The monomer–dimer gas on a three-dimensional net with coordination 4 and 6

The infinite net has sites A to E in each cell (r₁,r₂,r₃). The bonds are A–B, A–C(0,1,0), A–C(1,1,0), A–D(0,0,−1), B–C, B–D, B–E(0,0,−1), C–D(−1,−1,0), C–E, C–E(−1,0,0), D–E and their translates, where a bare letter means cell 0. Dimers cover bonds, no two sharing a site, with activity z = 1/4. Bound the pressure p = lim (ln Z)/N per site.

Bounds are rounded outwards (lower ones down, upper ones up). Gaps and percentages come from the printed numbers.

By Heilmann–Lieb the matching polynomial's roots are real, with squares x ≤ 4(6 − 1) = 20. So p is the mean of g(x) = ½ ln(1 + (1/4)x), whose derivatives alternate in sign. By Godsil, ⟨xᵏ⟩ counts closed walks of length 2k on the tree of self-avoiding paths.

From A or E, the paths of 1, 2, … steps number 4, 16, 52, 174, 606, and the closed walks of 2, 4, … steps 4, 4² + 2×3 + 2×5 = 32, 4³ + 2×4×16 + 2×3² + 2×5² + 52 = 312, then 3326 and 37300.
From B or D, the paths of 1, 2, … steps number 4, 14, 52, 170, 570, and the closed walks of 2, 4, … steps 4, 4² + 3×3 + 5 = 30, 4³ + 2×4×14 + 3×3² + 5² + 52 = 280, then 2910 and 32160.
From C, the paths of 1, 2, … steps number 6, 18, 62, 214, 702, and the closed walks of 2, 4, … steps 6, 6² + 6×3 = 54, 6³ + 2×6×18 + 6×3² + 62 = 548, then 5930 and 66892.
With four rings of 4 bonds per cell, the mean first departs from that on the tree of all non-reversing paths at k = 4: 18434/5 − 8×4/5 = 18402/5.

For k = 0, 1, …, the moments mₖ = ⟨xᵏ⟩ begin 1, 22/5, 178/5, 1732/5, 18402/5, 205812/5, 2380948/5, 28214992/5. The means of (20 − x)xᵏ begin 78/5, 262/5, 1828/5, 16238/5, 162228/5, 1735292/5.

A Gauss, Radau or Lobatto rule replaces the spectrum by a few weighted nodes with the same moments up to order K, fixing none, one or both ends of x's range as nodes. The others are the roots of a polynomial that is orthogonal under the weight which vanishes at those ends. The rule integrates a Hermite interpolant of g, whose remainder has one sign, so rules with a node at 0 give lower bounds and the others upper bounds.
K = 1: Lobatto gives (39/50) g(0) + (11/50) g(20), so p ≥ 0.197.
   Gauss gives g(22/5), so p ≤ 0.371.
K = 2: Radau gives (203/445) g(0) + (242/445) g(89/11), so p ≥ 0.300.
   Radau gives 0.9374 g(131/39) + (203/3245) g(20) ≈ 0.286 + 0.056, so p ≤ 0.342.
K = 3: Lobatto gives 0.4045 g(0) + 0.5767 g(914/131) + 0.01882 g(20) ≈ 0 + 0.29109 + 0.01686, so p ≥ 0.307.
   Gauss, from the roots of 203x² − 2372x + 3210, gives 0.6685 g(1.562) + 0.3315 g(10.12) ≈ 0.1102 + 0.2091, so p ≤ 0.320.
K = 4: Radau, from the roots of 1605x² − 24137x + 68933, gives 0.2882 g(0) + 0.4850 g(3.833) + 0.22676 g(11.206) ≈ 0 + 0.16297 + 0.15141, so p ≥ 0.3143.
   Radau, from the roots of 18485x² − 196907x + 228193, gives 0.62287 g(1.3233) + 0.37174 g(9.3290) + 0.005393 g(20) ≈ 0.08901 + 0.22372 + 0.00483, so p ≤ 0.3176.
K = 5: Lobatto, from the roots of 228193x² − 3205168x + 8220035, gives 0.2659 g(0) + 0.4726894 g(3.376114) + 0.25987 g(10.670) + 0.001568 g(20) ≈ 0 + 0.144632 + 0.168852 + 0.001405, so p ≥ 0.31488.
   Gauss, from the roots of 99341x³ − 1845006x² + 8368553x − 5551142, gives 0.4857 g(0.7975) + 0.35055 g(5.9004) + 0.16373 g(11.875) ≈ 0.04415 + 0.15885 + 0.11285, so p ≤ 0.31585.

Gaps are relative to the last row's midpoint, p ≈ 0.316, and some odd K are skipped.
K | p ≥ | p ≤ | gap/p
6 | 0.31540 | 0.31571 | 0.098%
7 | 0.315453 | 0.315547 | 0.030%
8 | 0.315503 | 0.315533 | 0.0095%
10 | 0.3155127 | 0.3155158 | 0.00098%
12 | 0.31551374 | 0.31551407 | 0.00010%
13 | 0.31551378 | 0.31551390 | 3.8×10⁻⁵%
These rules and 14 exact moments took 4 s. The Mayer series begins 11/20 − 89/160 + 433/480 − 9201/5120 ≈ −0.9012, with growing terms. At K = 8, knowing only x ≤ 40 gives p ≤ 0.315539, and having no ceiling p ≤ 0.315547, which multiply the gap by 1.2 and 1.5.

The covered share of the sites is ρ = ⟨zx/(1 + zx)⟩. Its derivatives in x alternate too, and the rules without the top node are Padé approximants. These are the first few.
ρ ≤ 22z/(5 + 22z) ≤ 0.5239
ρ ≥ 242z/(55 + 445z) ≥ 0.3639
ρ ≤ (4466z + 16050z²)/(1015 + 11860z + 16050z²) ≤ 0.4254
ρ ≥ (35310z + 245324z²)/(8025 + 120685z + 344665z²) ≥ 0.4044
ρ ≤ (2185502z + 22907434z² + 27755710z³)/(496705 + 9225030z + 41842765z² + 27755710z³) ≤ 0.4122
K = 13 gives 0.4101528 ≤ ρ ≤ 0.4101544. The Bethe approximation, which ignores rings, gives p ≈ 0.315415, and that lies 0.031% of p below the lower bound.